Casimir inequalities for the spin-(½, 3/2, 3/2, ½) Heisenberg four-leg ladder

Each cell n ∈ ℤ has spins aₙ, bₙ, cₙ and dₙ of lengths ½, 3/2, 3/2 and ½ (ħ = 1), and

H = Σₙ [2 (aₙ·aₙ₊₁ + bₙ·bₙ₊₁ + cₙ·cₙ₊₁ + dₙ·dₙ₊₁) + aₙ·bₙ + bₙ·cₙ + cₙ·dₙ].

Bound the ground-state energy per cell, e, in exact rationals by adding angular momenta.

Bounds are rounded outwards (lower ones down, upper ones up). The gap and percentages come from the printed bounds.

Averaged over n, let x = ⟨aₙ·aₙ₊₁ + dₙ·dₙ₊₁⟩/2, y = ⟨bₙ·bₙ₊₁ + cₙ·cₙ₊₁⟩/2, z = ⟨aₙ·bₙ + cₙ·dₙ⟩/2 and u = ⟨bₙ·cₙ⟩, so that e = 4x + 4y + 2z + u. A block here is two groups of spins, with one coupling inside each and one between them. The pairs in a group of total length A add up to [A(A + 1) − Σs(s + 1)]/2, and groups of lengths A ≥ B have a scalar product in [−B(A + 1), AB]. A block's lowest level, averaged over its images under the lattice's symmetries, is a linear inequality on the means, and a linear program combines these.

Single bonds give x ≥ −3/4, y ≥ −15/4, z ≥ −5/4 and u ≥ −15/4, so e ≥ −3 − 15 − 5/2 − 15/4 = −97/4 = −24.25.

Blocks of three spins:
- a₂·(a₁ + a₃) ≥ −½×(1 + 1), so x ≥ −1/2 (the last optimum had −3/4).
- a₁·(b₁ + a₂) ≥ −½×(2 + 1), so x + z ≥ −3/2 (was −2).
- b₂·(b₁ + b₃) ≥ −3/2×(3 + 1), so y ≥ −3 (was −15/4).
- b₁·(c₁ + b₂) ≥ −3/2×(3 + 1), so y + u ≥ −6 (was −15/2).
Then e = 2x + 2(x + z) + 3y + (y + u) ≥ −1 − 3 − 9 − 6 = −19. An optimal point is x = −1/2, y = −3, z = −1, u = −3.

Blocks of four spins:
- a₂·(a₁ + b₂ + a₃) ≥ −½×(5/2 + 1), so 2x + z ≥ −7/4 (was −2).
- b₂·(b₁ + c₂ + b₃) ≥ −3/2×(9/2 + 1), so 2y + u ≥ −33/4 (was −9).
Then e = 2(2x + z) + 2y + (2y + u) ≥ −7/2 − 6 − 33/4 = −71/4 = −17.75. An optimal point is x = −1/2, y = −3, z = −3/4, u = −9/4. Such blocks of five or six gain nothing in x, y, z and u alone.

All two-group blocks of up to six among nine consecutive spins (ordered a₁, b₁, c₁, d₁, a₂, …), with 16 unknowns, stay at −71/4.

From above, take products of blocks in which two groups at full length are coupled to their least total spin. The projection theorem gives the moments, and a bond between blocks has their product. Periods of 1 and 2 cells were searched.
- Single spins, repeated every two cells: point a₁, c₁, b₂, d₂ up and b₁, d₁, a₂, c₂ down. Then x = −1/4, y = −9/4, z = −3/4 and u = −9/4, so e ≤ −55/4 = −13.75.
- Pairs: nothing lower was found.
- Up to four spins: nothing lower was found.

Numerically, weighted clusters of 9 spins certify e ≥ −19.118 (0.1 s for the best cluster tried), and a matrix-product state of bond dimension 32 certifies e ≤ −16.040 (2 s). The gap between the rational bounds −71/4 and −55/4 is 4.00, about 25% of |e| ≈ 16.040.

The matrix-product state has x = −0.381, y = −2.663, z = −0.773 and u = −2.319 (uncertified). Its excess over −71/4, which includes its own error, is the sum of each inequality's slack times its multiplier:

inequality | slack | multiplier | product
2x + z ≥ −7/4 | 0.215 | 2 | 0.430
y ≥ −3 | 0.337 | 2 | 0.674
2y + u ≥ −33/4 | 0.605 | 1 | 0.605

These products, from the rounded means, add up to 1.709.

With coupling J on the z and u bonds, e = 4x + 4y + 2Jz + Ju. Other blocks then matter too:
- b₂·(b₁ + a₂ + b₃) ≥ −3/2×(7/2 + 1), so 2y + z ≥ −27/4.
- b₂·(b₁ + a₂ + c₂ + b₃) ≥ −3/2×(5 + 1), so 2y + z + u ≥ −9.
- b₁·(a₁ + c₁) ≥ −3/2×(2 + 1), so z + u ≥ −9/2.

J | optimal x, y, z, u | e ≥
0 to 2 | −1/2, −3, −3/4, −9/4 | −14 − (15/4)J
2 to 8 | −1/4, −9/4, −5/4, −13/4 | −10 − (23/4)J